BC₂¹⁶⁺ as a scalene triangle: a lower bound from the local energy, built term by term

An electron moves around these fixed nuclei, with positions (x, y, z) in bohr:
  1: charge 5 at (−0.38, −0.14, 0)
  2: charge 6 at (0.24, −0.19, 0)
  3: charge 6 at (−0.01, 0.28, 0)
E is the ground-state energy. In atomic units, without the constant repulsion between the nuclei, H = −∇²/2 + V, where V is the sum over the nuclei of −(charge)/(distance from the nucleus). Write Δ for ∇².
A variational calculation with many Gaussians gives E ≈ −41.378 (computed). The task is to prove a lower bound without a basis set.

Terms that are alike share a coefficient, and are written as sums:
  Σ is over all the nuclei
  Σ_A is over nucleus 1
  Σ_B is over nucleus 2
  Σ_C is over nucleus 3
  Σ_K is over the pair (1, 3), 0.56 apart
  Σ_L is over the pair (2, 3), 0.53 apart
  Σ_M is over the pair (1, 2), 0.62 apart
Inside a sum, a is the electron's distance from the first nucleus and b from the second. So |∇a| = 1 and Δa = 2/a, and c = ∇a·∇b is the cosine of the angle between the directions to the two nuclei. Also r² = x² + y² + z².

The local energy of φ = exp(−S) is
  W = Hφ/φ = V + ΔS/2 − |∇S|²/2.
For any state ψ, integration by parts gives ⟨ψ|H − W|ψ⟩ = ∫|∇ψ − ψ∇φ/φ|²/2 ≥ 0, so E ≥ inf W (Barta's inequality). Here S must be finite inside the region. It may have cusps, but no kink across a surface, which would add a delta function to W. W is concave in the coefficients of S, so optimizing them is a convex problem with one constraint for each configuration, and only a few constraints are active. Adding a multiple of f to S changes W at the rate Δf/2 − ∇S·∇f. It can raise the best bound by at most its coefficient times the sum of these rates, weighted by the active constraints' Lagrange multipliers. Limits are for ε → 0⁺. Where W diverges, the constraint is that its leading coefficient is not negative, and the rates are those of that coefficient. The rates use the printed coefficients. Multipliers and optimized values are only computed. The multipliers add up to 1, apart from those where W diverges, and negligible ones are left out. “Proved” means that W ≥ the bound was verified for all configurations by interval arithmetic on boxes, with 1/r as a coordinate far away, and with each pole bounded through its coefficient. Proved bounds are rounded down, and the gaps and their percentages come from the bounds and E as printed.

Start with S = α Σ_A(a) + β Σ_B(a) + γ Σ_C(a), a product of orbitals on all the nuclei. W's poles at the nuclei must not be negative, so α ≥ 5, β ≥ 6 and γ ≥ 6. But far away all the ∇a are parallel, so |∇S|² tends to at least 289, and the best bound is only −289/2. S needs each cusp only near its own nucleus.

Each new term comes from a scan of simple ones, with additive constants sized from the variational calculation. Every candidate in turn is added, with all the coefficients roughly optimized, and one is picked by how close its bound comes to the computed E, with a penalty for a long formula. The other candidates shown are sampled afterwards, favouring those that gain, but leaving out any that beat it or nearly tie. Pairs of the candidates shown are tried too, though some may be skipped. A pair is kept only if it looks clearly better than those tried that include the term picked and have no tiny coefficient. The search also tries dropping a term that it added earlier, or changing any additive constant in it. These tries are reported only when they are adopted.

Round 1. About 330 candidates are tried for a term δf, including these:
  f = 1/Σ(a), for which, with m for the sum, ∇m = Σ((1)∇a), Δm = Σ(2/a) and Δf = 2|∇m|²/m³ − Δm/m².
  f = ln(0.5 Σ_A(exp(−3a)) + Σ_B(exp(−3a)) + Σ_C(exp(−3a))).
  f = Σ_B(1/(0.02 + a²)), Δf = Σ_B(8a²/(0.02 + a²)³ − 6/(0.02 + a²)²).
  f = Σ_C(1/(0.02 + a²)), Δf = Σ_C(8a²/(0.02 + a²)³ − 6/(0.02 + a²)²).
  f = Σ_M((a − b)⁴), Δf = Σ_M(8(a − b)³/a − 8(a − b)³/b + 24(1 − c)(a − b)²).
  f = ln(0.5 Σ_A(exp(−12a)) + Σ_B(exp(−12a)) + Σ_C(exp(−12a))).
With all the coefficients optimized again:
  f | best δ | bound
  1/Σ(a) | −0.52 | −125.9
  ln(0.5 Σ_A(exp(−3a)) + Σ_B(exp(−3a)) + Σ_C(exp(−3a))) | −2.9 | −43.0
  Σ_B(1/(0.02 + a²)) | no gain (meaning under about 1% of what is left to gain)
  Σ_C(1/(0.02 + a²)) | no gain
  Σ_M((a − b)⁴) | −3.4 | −85.4
  ln(0.5 Σ_A(exp(−12a)) + Σ_B(exp(−12a)) + Σ_C(exp(−12a))) | −0.35 | −51.9
Keep ln(0.5 Σ_A(exp(−3a)) + Σ_B(exp(−3a)) + Σ_C(exp(−3a))), so that S = α Σ_A(a) + β Σ_B(a) + γ Σ_C(a) + δ ln(0.5 Σ_A(exp(−3a)) + Σ_B(exp(−3a)) + Σ_C(exp(−3a))).
With δ = −2.87, γ = −0.3, β = −0.5 and α = −0.03, E ≥ −43.1 is proved, which leaves a gap of 1.7 to the computed E.
At the optimum, the active constraints are:
  (1) (0.022, 0.247, 0.149), 0.16 from nucleus 3: multiplier 0.9
  (2) (−0.4, −0.21, 0), 0.073 from nucleus 1: multiplier 0.1

Round 2. About 320 candidates are tried for a term ηf, including these:
  f = ln(Σ_A(exp(−8a)) + Σ_B(exp(−8a)) + 5 Σ_C(exp(−8a))).
  f = √(0.2 + r²), Δf = 3/√(0.2 + r²) − r²/((0.2 + r²)√(0.2 + r²)).
  f = 1/(0.2 + r²), Δf = 8r²/(0.2 + r²)³ − 6/(0.2 + r²)².
  f = Σ_M(1/(0.05 + ab)), Δf = Σ_M(−2a/(b(0.05 + ab)²) − 2b/(a(0.05 + ab)²) − 2c/(0.05 + ab)² + 2a²/(0.05 + ab)³ + 2b²/(0.05 + ab)³ + 4abc/(0.05 + ab)³).
  f = Σ_K(a/(0.2 + b)), Δf = Σ_K(2/(a(0.2 + b)) − 2a/(b(0.2 + b)²) − 2c/(0.2 + b)² + 2a/(0.2 + b)³).
  f = Σ_B(ln(0.05 + a²)), Δf = Σ_B(6/(0.05 + a²) − 4a²/(0.05 + a²)²).
  f = Σ_L((a − b)²), Δf = Σ_L(12 − 4a/b − 4b/a − 4c).
With all the coefficients optimized again:
  f | rates at (1), (2) | weighted sum | best η | bound
  ln(Σ_A(exp(−8a)) + Σ_B(exp(−8a)) + 5 Σ_C(exp(−8a))) | −4.5, −49 | −9.0 | −0.077 | −42.54
  √(0.2 + r²) | 0.55, −2.3 | 0.27 | 2.5 | −42.36
  1/(0.2 + r²) | 3.7, 27 | 6.0 | 0.031 | −42.91
  Σ_M(1/(0.05 + ab)) | 20, −1.9 | 18 | no gain
  Σ_K(a/(0.2 + b)) | 5.0, 7.8 | 5.3 | 0.040 | −42.83
  Σ_B(ln(0.05 + a²)) | −1.8, −8.0 | −2.4 | −0.053 | −42.97
  Σ_L((a − b)²) | 1.6, 0.79 | 1.5 | 0.078 | −42.97
Keep √(0.2 + r²), so that S = α Σ_A(a) + β Σ_B(a) + γ Σ_C(a) + δ ln(0.5 Σ_A(exp(−3a)) + Σ_B(exp(−3a)) + Σ_C(exp(−3a))) + η√(0.2 + r²).
With η = 2.5, δ = −3.37, γ = −1.55, β = −1.8 and α = −0.85, E ≥ −42.4 is proved, which leaves a gap of 1.0.
At the optimum, the active constraints are:
  (1) (−0.03, 0.24, 0.2), 0.20 from nucleus 3: multiplier 0.37
  (2) (−0.42, −0.22, 0.13), 0.16 from nucleus 1: multiplier 0.36
  (3) (0.04, 0.21, 0), 0.086 from nucleus 3: multiplier 0.27

Round 3. About 320 candidates are tried for a term ζf, including these:
  f = z²/(0.2 + r²), Δf = 2/(0.2 + r²) − 14z²/(0.2 + r²)² + 8r²z²/(0.2 + r²)³.
  f = y/√(0.02 + r²), Δf = 3r²y/((0.02 + r²)²√(0.02 + r²)) − 5y/((0.02 + r²)√(0.02 + r²)).
  f = Σ_M(ab/(a + b)), Δf = Σ_M(2a/(b(a + b)) + 2b/(a(a + b)) + 2c/(a + b) − 2a(2 + c)/(a + b)² − 2b(2 + c)/(a + b)² + 4ab(1 + c)/(a + b)³).
  f = ln(Σ_A(exp(−5a)) + Σ_B(exp(−5a)) + 1.5 Σ_C(exp(−5a))).
  f = ln(Σ(exp(−5a))), for which, with m for the sum, ∇m = Σ((−5 exp(−5a))∇a), Δm = Σ((25 − 10/a) exp(−5a)) and Δf = Δm/m − |∇m|²/m².
  f = ln(Σ_A(exp(−6a)) + Σ_B(exp(−6a)) + 2 Σ_C(exp(−6a))).
With all the coefficients optimized again:
  f | rates at (1), (2), (3) | weighted sum | best ζ | bound
  z²/(0.2 + r²) | −6.1, −0.29, 4.1 | −1.3 | −0.029 | −42.34
  y/√(0.02 + r²) | −1.2, 4.3, −13 | −2.4 | −0.026 | −42.31
  Σ_M(ab/(a + b)) | −0.76, −0.96, 1.7 | −0.17 | −0.11 | −42.35
  ln(Σ_A(exp(−5a)) + Σ_B(exp(−5a)) + 1.5 Σ_C(exp(−5a))) | 8.3, 5.9, −30 | −2.9 | −0.38 | −42.04
  ln(Σ(exp(−5a))) | 9.2, 5.1, −27 | −2.1 | −0.21 | −42.23
  ln(Σ_A(exp(−6a)) + Σ_B(exp(−6a)) + 2 Σ_C(exp(−6a))) | 9.1, 6.0, −39 | −5.0 | −0.16 | −41.97
Keep ln(Σ_A(exp(−6a)) + Σ_B(exp(−6a)) + 2 Σ_C(exp(−6a))), so that S = α Σ_A(a) + β Σ_B(a) + γ Σ_C(a) + δ ln(0.5 Σ_A(exp(−3a)) + Σ_B(exp(−3a)) + Σ_C(exp(−3a))) + η√(0.2 + r²) + ζ ln(Σ_A(exp(−6a)) + Σ_B(exp(−6a)) + 2 Σ_C(exp(−6a))).
With ζ = −0.16, η = 2.3, δ = −2.75, γ = −1.26, β = −1.28 and α = −0.64, E ≥ −41.98 is proved, which leaves a gap of 0.60.
At the optimum, the active constraints are:
  (1) (−0.14, 0.07, 0.26), 0.36 from nucleus 3: multiplier 0.49
  (2) (−0.12, 0.25, 0.18), 0.21 from nucleus 3: multiplier 0.3
  (3) (0.2619, −0.1283, 0), 0.065 from nucleus 2: multiplier 0.21

Round 4. About 310 candidates are tried for a term κf, including these:
  f = 1/Σ(1/(0.1 + a)), for which, with m for the sum, ∇m = Σ((−1/(0.1 + a)²)∇a), Δm = Σ(2/(0.1 + a)³ − 2/(a(0.1 + a)²)) and Δf = 2|∇m|²/m³ − Δm/m².
  f = 1/Σ(1/(0.5 + a)), for which, with m for the sum, ∇m = Σ((−1/(0.5 + a)²)∇a), Δm = Σ(2/(0.5 + a)³ − 2/(a(0.5 + a)²)) and Δf = 2|∇m|²/m³ − Δm/m².
  f = Σ_L(ln(a² + b²)), Δf = Σ_L(12/(a² + b²) − 4a²/(a² + b²)² − 4b²/(a² + b²)² − 8abc/(a² + b²)²).
  f = Σ_K(ln(0.2 + (a − b)²)), Δf = Σ_K(4(a − b)/(a(0.2 + (a − b)²)) − 4(a − b)/(b(0.2 + (a − b)²)) + 4(1 − c)/(0.2 + (a − b)²) + 8(a − b)²(c − 1)/(0.2 + (a − b)²)²).
With all the coefficients optimized again:
  f | rates at (1), (2), (3) | weighted sum | best κ | bound
  1/Σ(1/(0.1 + a)) | −0.72, −0.86, 3.5 | 0.12 | 0.15 | −41.95
  1/Σ(1/(0.5 + a)) | −0.546, −0.549, 2.25 | 0.040 | 1.0 | −41.95
  Σ_L(ln(a² + b²)) | −9.4, −10, 22 | −3.0 | −0.025 | −41.90
  Σ_K(ln(0.2 + (a − b)²)) | 11, 7.2, −4.2 | 6.7 | 0.030 | −41.88
Keep Σ_K(ln(0.2 + (a − b)²)), so that S = α Σ_A(a) + β Σ_B(a) + γ Σ_C(a) + δ ln(0.5 Σ_A(exp(−3a)) + Σ_B(exp(−3a)) + Σ_C(exp(−3a))) + η√(0.2 + r²) + ζ ln(Σ_A(exp(−6a)) + Σ_B(exp(−6a)) + 2 Σ_C(exp(−6a))) + κ Σ_K(ln(0.2 + (a − b)²)).
With κ = 0.03, ζ = −0.18, η = 2.3, δ = −2.73, γ = −1.24, β = −1.32 and α = −0.7, E ≥ −41.89 is proved, which leaves a gap of 0.51.

So far, S = −0.7 Σ_A(a) − 1.32 Σ_B(a) − 1.24 Σ_C(a) − 2.73 ln(0.5 Σ_A(exp(−3a)) + Σ_B(exp(−3a)) + Σ_C(exp(−3a))) + 2.3√(0.2 + r²) − 0.18 ln(Σ_A(exp(−6a)) + Σ_B(exp(−6a)) + 2 Σ_C(exp(−6a))) + 0.03 Σ_K(ln(0.2 + (a − b)²))
gives E ≥ −41.89. The gap is 1.2% of the binding energy, −E.

The search went further. Those steps are left out, as each gained little or was not proved, but they did lead to a better bound. The best one proved is E ≥ −41.83, which leaves a gap of 0.45, and comes from
  S = −0.63 Σ_A(a) − 1.3 Σ_B(a) − 1.16 Σ_C(a) − 2.75 ln(0.5 Σ_A(exp(−3a)) + Σ_B(exp(−3a)) + Σ_C(exp(−3a))) + 2.2√(0.2 + r²) − 0.17 ln(Σ_A(exp(−6a)) + Σ_B(exp(−6a)) + 2 Σ_C(exp(−6a))) + 0.03 Σ_K(ln(0.2 + (a − b)²)) − 0.04 Σ_K(ln(a + b)).